Can one electron bind four equal nuclei as a zigzag? Bounding the critical charge with a few certificates

An electron moves around these fixed nuclei, whose positions in bohr are R times these (x, y, z):
  1: charge 1 at (1.25, 0.43, 0)
  2: charge 1 at (0.5, −0.25, 0)
  3: charge 1 at (−0.5, 0.25, 0)
  4: charge 1 at (−1.25, −0.43, 0)
E(R) is the ground-state energy. In atomic units, without the constant repulsion between the nuclei, H = −∇²/2 + V, where V is the sum over the nuclei of −(charge)/(distance from the nucleus). Write Δ for ∇².

The nuclei repel with an energy C/R, where C, the sum of their inverse distances at R = 1, is just over 4.385. If every nucleus has charge Z ≤ 2 instead, and all distances are divided by Z, the total energy is Z²(E(R) + ZC/R). An atom and bare nuclei far apart have −Z²/2. So the shape is bound only if
  ZC < −R(E(R) + 1/2).
Variational calculations with many Gaussians find the right side largest near R = 2.4, where E ≈ −1.6266 makes it 2.704 (computed). So the condition can be met up to about Z = 0.617. The task is to prove, without a basis set, that the right side is at most K = 2.8 for every R up to 10.

A few values of R are enough. With lengths in units of R, R²H is the kinetic energy plus R times a fixed potential, so R²E(R) is a minimum of linear functions of R. It is therefore concave, and lies above its chords. It is 0 at R = 0. The claim is that it lies above the parabola −R²/2 − KR. If a proved bound E ≥ e puts it above by a margin
  m = R²(1/2 + e) + KR,
call √(2m) that point's radius. The chord between two points R₁ < R₂ stays above the parabola if R₂ − R₁ is at most the sum of their radii, since the tangent from each point touches the parabola one radius away. So it is enough to cover the range from 0 to 10 with intervals of these radii, the last of them centred at 10 or beyond.

The local energy of φ = exp(−S) is
  W = Hφ/φ = V + ΔS/2 − |∇S|²/2.
For any state ψ, integration by parts gives ⟨ψ|H − W|ψ⟩ = ∫|∇ψ − ψ∇φ/φ|²/2 ≥ 0, so E ≥ inf W (Barta's inequality). Here S must be finite inside the region. It may have cusps, but no kink across a surface, which would add a delta function to W. “Proved” means that W ≥ the bound was verified for all configurations by interval arithmetic on boxes, with 1/r as a coordinate far away, and with each pole bounded through its coefficient. Proved bounds on E, and their radii, are rounded down.

Terms that are alike share a coefficient, and are written as sums:
  Σ is over all the nuclei
  Σ_A is over nuclei 1 and 4
  Σ_B is over nuclei 2 and 3
  Σ_K is over the pairs (1, 2) and (4, 3), 1.0R apart
  Σ_L is over the pair (2, 3), 1.1R apart
Inside a sum, a is the electron's distance from the first nucleus and b from the second. So |∇a| = 1 and Δa = 2/a, and c = ∇a·∇b is the cosine of the angle between the directions to the two nuclei. Also r² = x² + y² + z².

Each new term in S comes from a scan of simple ones, with constants sized from the charges and the variational calculation at that R. Every candidate in turn is added, with all the coefficients roughly optimized, and one is picked by how much of the gap to the computed E it closes, with a penalty for its length. The other candidates shown are sampled afterwards, favouring those that gain, but leaving out any that beat it or nearly tie.

Round 1. Try R = 0.7. There E ≈ −3.60 (computed), which would allow a radius of 0.94. With only the terms Σ_A(a) and Σ_B(a), S loses too much of the margin. Try about 25 candidates for another term, including these:
  term | best bound | radius
  ln(0.7 Σ_A(exp(−1.2a)) + Σ_B(exp(−1.2a))) | −3.69 | 0.89
  ln(Σ(1/(3 + a)²)) | −3.99 | 0.71
  ln(Σ(1/(2 + a))) | −4.13 | 0.60
  ln(Σ(exp(−0.8a))) | −3.77 | 0.85
Keep ln(0.7 Σ_A(exp(−1.2a)) + Σ_B(exp(−1.2a))).
With S = 0.2 Σ_A(a) + 0.1 Σ_B(a) − 1.5 ln(0.7 Σ_A(exp(−1.2a)) + Σ_B(exp(−1.2a))), E ≥ −3.7 is proved.
So m = 0.7²(1/2 − 3.7) + 2.8×0.7 ≈ 0.392, and the radius is at least 0.88, which reaches from 0 to 1.58. The intervals now reach R = 1.58.

Round 2. Step beyond the intervals by about the last radius, and try R = 2.4. There E ≈ −1.627 (computed), which would allow a radius of 0.68. The terms so far give at best −1.731 (computed), which loses too much of the margin. Try about 130 candidates for another term, including these:
  term | best bound | radius
  ln(0.5 Σ_A(exp(−0.8a)) + Σ_B(exp(−0.8a))) | −1.663 | 0.21
  ln(Σ(1/(5 + a)²)) | −1.715 | none
  ln(Σ(1/(3 + a)²)) | −1.723 | none
Keep ln(0.5 Σ_A(exp(−0.8a)) + Σ_B(exp(−0.8a))). That is still too low, so try about 120 candidates for another term, including these:
  term | best bound | radius
  Σ_K(ln(a + b)) | −1.658 | 0.32
  √(5 + r²) | −1.651 | 0.42
  x²y²/(5 + r²)² | −1.663 | 0.21
Keep √(5 + r²). That is still too low, so try about 130 candidates for another term, including these:
  term | best bound | radius
  x²/(5 + r²)² | −1.6463 | 0.48
  x²/(0.5 + r²) | −1.6491 | 0.45
  y²/(5 + r²)² | −1.6493 | 0.45
  x²/(2 + r²) | −1.6457 | 0.49
Keep x²/(2 + r²).
With S = −0.208 Σ_B(a) + 0.227 ln(0.7 Σ_A(exp(−1.2a)) + Σ_B(exp(−1.2a))) − 2.2 ln(0.5 Σ_A(exp(−0.8a)) + Σ_B(exp(−0.8a))) + 0.5√(5 + r²) − 0.09x²/(2 + r²), E ≥ −1.647 is proved.
So m = 2.4²(1/2 − 1.647) + 2.8×2.4 ≈ 0.113, and the radius is at least 0.47, which reaches from 1.93 to 2.87. That leaves a hole between 1.58 and 1.93.

Round 3. Try R = 1.8, inside the hole. There E ≈ −1.983 (computed), which would allow a radius of 0.69.
With S = −0.003 Σ_A(a) − 0.17 Σ_B(a) − 0.06 ln(0.7 Σ_A(exp(−1.2a)) + Σ_B(exp(−1.2a))) − 2 ln(0.5 Σ_A(exp(−0.8a)) + Σ_B(exp(−0.8a))) + 0.5√(5 + r²) − 0.06x²/(2 + r²), E ≥ −2.027 is proved.
So m = 1.8²(1/2 − 2.027) + 2.8×1.8 ≈ 0.0925, and the radius is at least 0.43, which reaches from 1.37 to 2.23. The intervals now reach R = 2.87.

Round 4. Step beyond the intervals by about the last radius, and try R = 3.2. There E ≈ −1.335 (computed), which would allow a radius of 0.91. The terms so far give at best −1.3611 (computed), which loses too much of the margin. Try about 120 candidates for another term, including these:
  term | best bound | radius
  1/(5 + r²) | −1.3548 | 0.64
  Σ_L((a − b)²) | −1.3609 | 0.54
  Σ_A(ln(5 + a)) | −1.3569 | 0.61
  Σ_L(ab/(1 + a + b)) | −1.3515 | 0.69
Keep Σ_L(ab/(1 + a + b)).
With S = 0.02 Σ_A(a) − 0.31 Σ_B(a) + 0.26 ln(0.7 Σ_A(exp(−1.2a)) + Σ_B(exp(−1.2a))) − 1.9 ln(0.5 Σ_A(exp(−0.8a)) + Σ_B(exp(−0.8a))) + 0.6√(5 + r²) − 0.1x²/(2 + r²) + 0.3 Σ_L(ab/(1 + a + b)), E ≥ −1.353 is proved.
So m = 3.2²(1/2 − 1.353) + 2.8×3.2 ≈ 0.225, and the radius is at least 0.67, which reaches from 2.53 to 3.87. The intervals now reach R = 3.87.

Round 5. Step beyond the intervals by about the last radius, and try R = 4.5. There E ≈ −1.073 (computed), which would allow a radius of 1.4.
With S = 0.06 Σ_A(a) − 0.2 Σ_B(a) + 0.22 ln(0.7 Σ_A(exp(−1.2a)) + Σ_B(exp(−1.2a))) − 1.6 ln(0.5 Σ_A(exp(−0.8a)) + Σ_B(exp(−0.8a))) + 0.3√(5 + r²) − 0.06x²/(2 + r²) + 0.3 Σ_L(ab/(1 + a + b)), E ≥ −1.1 is proved.
So m = 4.5²(1/2 − 1.1) + 2.8×4.5 ≈ 0.450, and the radius is at least 0.94, which reaches from 3.56 to 5.44. The intervals now reach R = 5.44.

Round 6. Step beyond the intervals by about the last radius, and try R = 6.3. There E ≈ −0.895 (computed), which would allow a radius of 2.0.
With S = 0.06 Σ_A(a) − 0.02 Σ_B(a) + 0.53 ln(0.7 Σ_A(exp(−1.2a)) + Σ_B(exp(−1.2a))) − 2 ln(0.5 Σ_A(exp(−0.8a)) + Σ_B(exp(−0.8a))) + 0.02√(5 + r²) − 0.03x²/(2 + r²) + 0.09 Σ_L(ab/(1 + a + b)), E ≥ −0.919 is proved.
So m = 6.3²(1/2 − 0.919) + 2.8×6.3 ≈ 1.01, and the radius is at least 1.42, which reaches from 4.88 to 7.72. The intervals now reach R = 7.72.

Round 7. Step beyond the intervals by about the last radius, and try R = 9. There E ≈ −0.773 (computed), which would allow a radius of 2.5.
With S = 0.046 Σ_A(a) − 0.12 Σ_B(a) − 0.13 ln(0.7 Σ_A(exp(−1.2a)) + Σ_B(exp(−1.2a))) − ln(0.5 Σ_A(exp(−0.8a)) + Σ_B(exp(−0.8a))) + 0.12√(5 + r²) + 0.05x²/(2 + r²) + 0.2 Σ_L(ab/(1 + a + b)), E ≥ −0.788 is proved.
So m = 9²(1/2 − 0.788) + 2.8×9 ≈ 1.87, and the radius is at least 1.93, which reaches from 7.07 to 10.93. The intervals now reach R = 10.93.

Round 8. The end of the range needs a certificate of its own, so try R = 10. There E ≈ −0.745 (computed), which would allow a radius of 2.6.
With S = 0.04 Σ_A(a) − 0.096 Σ_B(a) − 0.134 ln(0.7 Σ_A(exp(−1.2a)) + Σ_B(exp(−1.2a))) − ln(0.5 Σ_A(exp(−0.8a)) + Σ_B(exp(−0.8a))) + 0.09√(5 + r²) + 0.05x²/(2 + r²) + 0.16 Σ_L(ab/(1 + a + b)), E ≥ −0.757 is proved.
So m = 10²(1/2 − 0.757) + 2.8×10 ≈ 2.30, and the radius is at least 2.14, which reaches from 7.86 to 12.14. The intervals now reach R = 12.14.

These 8 certificates prove E(R) ≥ −1/2 − 2.8/R for all R ≤ 10. So at none of those sizes can one electron bind this shape if 0.639 ≤ Z ≤ 2, where the lower end is just over K/C. In particular, H₄³⁺ is not bound in this shape at any of these sizes.